A particle in a polyomino of 14 squares with one partition

A · · · ·
B C D E F
G H I J ·
K L M N ·

A to N are unit squares. A wall of zero thickness stands between G and K. Bound the lowest eigenvalue λ of the continuum −∇² in the lettered region, with ψ = 0 on its walls. Then bound the probabilities of some well-occupied squares.

Bounds, including those on probabilities, are rounded outwards (lower ones down, upper ones up). Gaps and the probabilities' ranges come from the printed bounds.

Enlarging the region lowers λ, so the enclosing 5×4 box gives λ ≥ π²(1/25 + 1/16) ≥ 1.011. Rounding it into a disc of the same area 14 also lowers it (Faber–Krahn), so λ ≥ 2.4048²π/14 ≥ 1.297. Along a wall-to-wall chord of length ℓ, the kinetic energy is at least π²/ℓ² per unit probability. Summed over the axis-parallel chords through a point, 1/ℓ² is 1/25 + 1/9 = 34/225 in B, C, D and E; 1/16 + 1/9 = 25/144 in G, H, I, J, L, M and N; 1/25 + 1 = 26/25 in F; 1/16 + 1 = 17/16 in K; 1/9 + 1 = 10/9 in A. So λ ≥ 34π²/225 ≥ 1.491.

The inscribed 3×3 rectangle CDEHIJLMN gives λ ≤ 2π²/9 ≤ 2.194. A better trial state mixes the normalized ground states of two rectangles, each extended by zero: u₁ on CDEHIJLMN (3×3, level 2.194) and u₂ on BCDEGHIJ (4×2, level 3.085). Where they overlap, (∫uᵢuⱼ, ∫∇uᵢ·∇uⱼ) is (0.722, 1.24) for u₁u₂. These are rounded to the safe side, and ψ = 10u₁ + 3u₂ has ∫ψ² ≥ 152.32 and ∫|∇ψ|² ≤ 321.565, so λ ≤ 2.112.

Hersch's method gives each shared edge its own number p, and adds p∫ψ² over that edge to the energy on one side and −p∫ψ² on the other, which changes nothing in total. Each square then separates into intervals with these Robin coefficients at their ends (∞ at walls), and λ is at least the lowest square's level. The table gives each interval's two coefficients and its ground state, with rounded constants and coordinates measured within the square, and adds up the exact levels, each rounded down.

square | x ends: ground state | y ends: ground state | level ≥
A | (∞, ∞): sin(πx) | (−2.85, ∞): sinh(2.83(1−y)) | 9.869 − 8.011 = 1.858
B | (∞, −0.58): sin(1.08x) | (−0.42, 2.85): sin(0.817(1−y) + 0.28) | 1.159 + 0.667 = 1.826
C | (0.58, −0.12): cos(0.581x − 0.78) | (−0.45, ∞): sin(1.22(1−y)) | 0.337 + 1.479 = 1.816
D | (0.12, 0.65): cos(0.817x − 0.15) | (−0.58, ∞): sin(1.08(1−y)) | 0.668 + 1.159 = 1.827
E | (−0.65, 2.85): sin(0.446(1−x) + 0.16) | (−0.39, ∞): sin(1.27(1−y)) | 0.199 + 1.622 = 1.821
F | (−2.85, ∞): sinh(2.83(1−x)) | (∞, ∞): sin(πy) | −8.011 + 9.869 = 1.858
G | (∞, −1.43): sinh(1.19x) | (∞, 0.42): sin(1.80y) | −1.407 + 3.240 = 1.833
H | (1.43, −0.14): sin(0.866x + 0.54) | (0.74, 0.45): cos(1.03y − 0.62) | 0.749 + 1.066 = 1.815
I | (0.14, 0.68): cos(0.843x − 0.16) | (0.64, 0.58): cos(1.05y − 0.55) | 0.710 + 1.104 = 1.814
J | (−0.68, ∞): sin(0.949(1−x)) | (0.61, 0.39): cos(0.956y − 0.57) | 0.900 + 0.913 = 1.813
K | (∞, −2.85): sinh(2.83x) | (∞, ∞): sin(πy) | −8.011 + 9.869 = 1.858
L | (2.85, −0.19): sin(1.04x + 0.35) | (∞, −0.74): sin(0.861y) | 1.081 + 0.740 = 1.821
M | (0.19, 0.74): cos(0.898x − 0.21) | (∞, −0.64): sin(1.00y) | 0.806 + 1.005 = 1.811
N | (−0.74, ∞): sin(0.861(1−x)) | (∞, −0.61): sin(1.04y) | 0.740 + 1.082 = 1.822

Hence λ ≥ 1.811, set by M. Subdividing tightens this. Each row below uses the optimal p on its grid for the lower bound, and Rayleigh–Ritz with piecewise biquadratic functions for the upper one. Graded parts grow as 1:3:5:… from both ends.

parts per side | numbers p | functions | lower | upper | gap/upper | time
1 | 18 | 37 | 1.818 | 1.921 | 5.4% | 8 ms
2 equal | 92 | 185 | 1.843 | 1.904 | 3.2% | 20 ms
4 equal | 408 | 817 | 1.864 | 1.897 | 1.7% | 50 ms
8 equal | 1712 | 3425 | 1.876 | 1.893 | 0.90% | 0.2 s
8 graded | 1712 | 3425 | 1.8832 | 1.8905 | 0.39% | 0.2 s
16 graded | 7008 | 14017 | 1.8875 | 1.8899 | 0.13% | 0.9 s

The certificate's 1.811 closes 80% of the gap between the chords' 1.491 and the upper bound 1.8899.

Add a potential ±v where the ground state has probability P. As a trial state it gives λ(±v) ≤ λ ± vP, so with λ ≤ 1.8899, Hersch's lower bounds on λ(+v) and λ(−v) confine P.

place | v | λ(+v) ≥ | λ(−v) ≥ | proved range of P | best trial state
I | 0.5 | 2.0315 | 1.7296 | 28.3% to 32.1% | 30.3%
H | 0.5 | 1.9803 | 1.7796 | 18.0% to 22.1% | 19.9%
D | 0.5 | 1.9350 | 1.8319 | 9.0% to 11.6% | 10.3%
M | 0.5 | 1.9295 | 1.8376 | 7.9% to 10.5% | 9.2%